The ground-state spin of Mn₁₀ as a 10-site fragment of the face-centred cubic lattice

Sites 1, 3, 4, 7, 8, 10 are Mn³⁺ (s = 2); sites 2, 5, 6, 9 are Mn²⁺ (s = 5/2). H = Σ J Sᵢ·Sⱼ over 13 bonds (model values, cm⁻¹):
J = 12 on 1–3, 1–4, 3–4, 7–8, 7–10, 8–10
J = −2 on 2–4, 4–5, 4–6, 5–7, 6–7, 7–9
J = 1 on 5–6
Without diagonalizing, which total spin from 0 to 22 has the least energy E(S)? M is the total Sᶻ.

Bounds are rounded outwards (lower ones down, upper ones up). Differences and the percentage come from the printed bounds.

Lieb–Mattis fails on the loop 1–3–4–1, with its 3 antiferromagnetic bonds. A best collinear state turns 3, 8 down and frustrates 1–4, 5–6, 7–10, for an energy −354.25 + 2×102.25 = −149.75 and |M| = 14. Others tie with it at |M| = 6 and 10.

S(A) sums the spins on the sites A, and a ⊗ b → c gives the sizes of two spins and of their sum. In a coupled state Sᵢ acts as gᵢS(A) (projection theorem), with g = 1 at first. Joining A to B adds the energy K times the product S(A)·S(B), where K = Σ J gᵢgⱼ over the bonds between them:
  Align S(2,4) to 9/2: g = 4/9 for s = 2 and 5/9 for s = 5/2, inner bonds −2×5 = −10.
  Align S(5,6) to 5: g = 1/2, inner bonds 1×6.25 = 6.25.
  Align S(7,9) to 9/2: g = 4/9 for s = 2 and 5/9 for s = 5/2, inner bonds −2×5 = −10.
  S₁ with S₃, 2 ⊗ 2 → 2: product (6 − 6 − 6)/2 = −3, K = 12, energy −36; g scales by 1/2 and 1/2.
  S₈ with S₁₀, 2 ⊗ 2 → 2: product (6 − 6 − 6)/2 = −3, K = 12, energy −36; g scales by 1/2 and 1/2.
  S(1,3) with S(2,4), 2 ⊗ 9/2 → 5/2: product (8.75 − 6 − 24.75)/2 = −11, K = 2×12×(4/9)×(1/2) = 16/3, energy −176/3; g scales by (6 − 11)/8.75 = −4/7 and 11/7.
  S(1,2,3,4) with S(5,6), 5/2 ⊗ 5 → 15/2: product (63.75 − 8.75 − 30)/2 = 12.5, K = −2×2×(1/2)×(44/63) = −88/63, energy −1100/63; g scales by (8.75 + 12.5)/63.75 = 1/3 and 2/3.
  S(7,9) with S(8,10), 9/2 ⊗ 2 → 5/2: product (8.75 − 24.75 − 6)/2 = −11, K = 2×12×(4/9)×(1/2) = 16/3, energy −176/3; g scales by (24.75 − 11)/8.75 = 11/7 and −4/7.
  S(1…6) with S(7,8,9,10), 15/2 ⊗ 5/2 → 10: product (110 − 63.75 − 8.75)/2 = 18.75, K = −2×2×(1/3)×(44/63) = −176/189, energy −1100/63.
So min E ≤ −2×10 + 6.25 − 2×36 − 2×176/3 − 2×1100/63 < −238.00, with S = 10. A matrix-product state certifies E(10) ≤ −248.6. Any sector with a lower bound above that is out.

Split H − 12M into solvable pieces, whose minima add up to a lower bound. M′ is a piece's own M:
  −2 S₂·S₄ is least at 5/2 ⊗ 2 → 9/2: 2×(−5) = −10; likewise S₇·S₉
  −2 S₄·S₅ is least at 2 ⊗ 5/2 → 9/2: 2×(−5) = −10; likewise S₄·S₆, S₅·S₇ and S₆·S₇
  S₅·S₆ − 5M′ is least at 5/2 ⊗ 5/2 → 4: 1.25 − 5×4 = −18.75
  6 S(1,3,4)² − 12M′ is least at spin 0: 6×0 − 12×0 = 0; likewise S(7,8,10)²
The pieces' fields total 12 on 1, 3, 4, 7, 8, 10; 0 on 2, 9; 5 on 5, 6. The field missing on single spins costs at most 2×12×(5/2) + 2×7×(5/2) = 95. Subtract the squares' s(s+1) terms, 216. The sum is −2×10 − 4×10 − 18.75 − 95 − 216 = −389.75, so at M = S, E(S) ≥ −389.75 + 12S. That reaches −248.6 at S ≈ 11.76, and excludes S ≥ 12.

A moment bound minimizes ⟨H⟩ requiring only ⟨O†O⟩ ≥ 0 for spin polynomials O of a given degree (at degree 3, scalars and vectors on connected sites), and that S² acts as S(S+1) in the moments used. Optimality adds two facts about a sector's lowest state: ⟨[H, Sᵢ·Sⱼ×Sₖ]⟩ = 0, and ⟨[O, [H, O]]⟩ ≥ 0 for O = Σ c Sᵢ·Sⱼ. Certified bounds on E(S) (costs are for S = 10), with a dash where one wasn't run:
S | multiplets | degree 1 (14 moments, <0.1 s) ≥ | degree 2 (209, 0.1 s) ≥ | + optimality (209, 0.3 s) ≥ | + degree 3 (585, 0.8 s) ≥ | trial ≤
0 | 31,950 | −253.74 | −234.14 | – | – | –
1 | 92,300 | −256.94 | −235.06 | – | – | –
2 | 142,626 | −260.74 | −236.31 | – | – | –
3 | 178,179 | −264.68 | −237.76 | – | – | –
4 | 196,635 | −268.62 | −239.36 | – | – | –
5 | 198,270 | −272.50 | −241.04 | – | – | –
6 | 185,610 | −276.30 | −242.78 | – | – | –
7 | 162,681 | −280.02 | −244.54 | – | – | –
8 | 134,085 | −283.66 | −246.32 | – | – | –
9 | 104,139 | −287.22 | −248.07 | −248.03 | −247.05 | −246.97
10 | 76,245 | −290.66 | −249.59 | −249.54 | −248.64 | −248.60
11 | 52,575 | −293.85 | −247.46 | −247.34 | −246.52 | −242.89
The spins not listed are already excluded.

Degree 1 removes none; degree 2 removes S = 0 to 9 and 11. E(10) is enclosed to 0.04 cm⁻¹ (0.016% of 248.6). So the ground state has S = 10. The lowest level of another spin lies between −247.05 + 248.6 = 1.55 and −246.97 + 248.64 = 1.67 cm⁻¹ higher.

Uncertified mean ⟨Sᶻᵢ⟩ at M = S = 10 in the last relaxation (trial state in brackets): −0.76 (−0.77) on {1,3,8,10}, 2.48 (2.48) on {2,9}, 1.60 (1.60) on {4,7}, 2.45 (2.46) on {5,6}. Over all sites they add up to M, apart from rounding.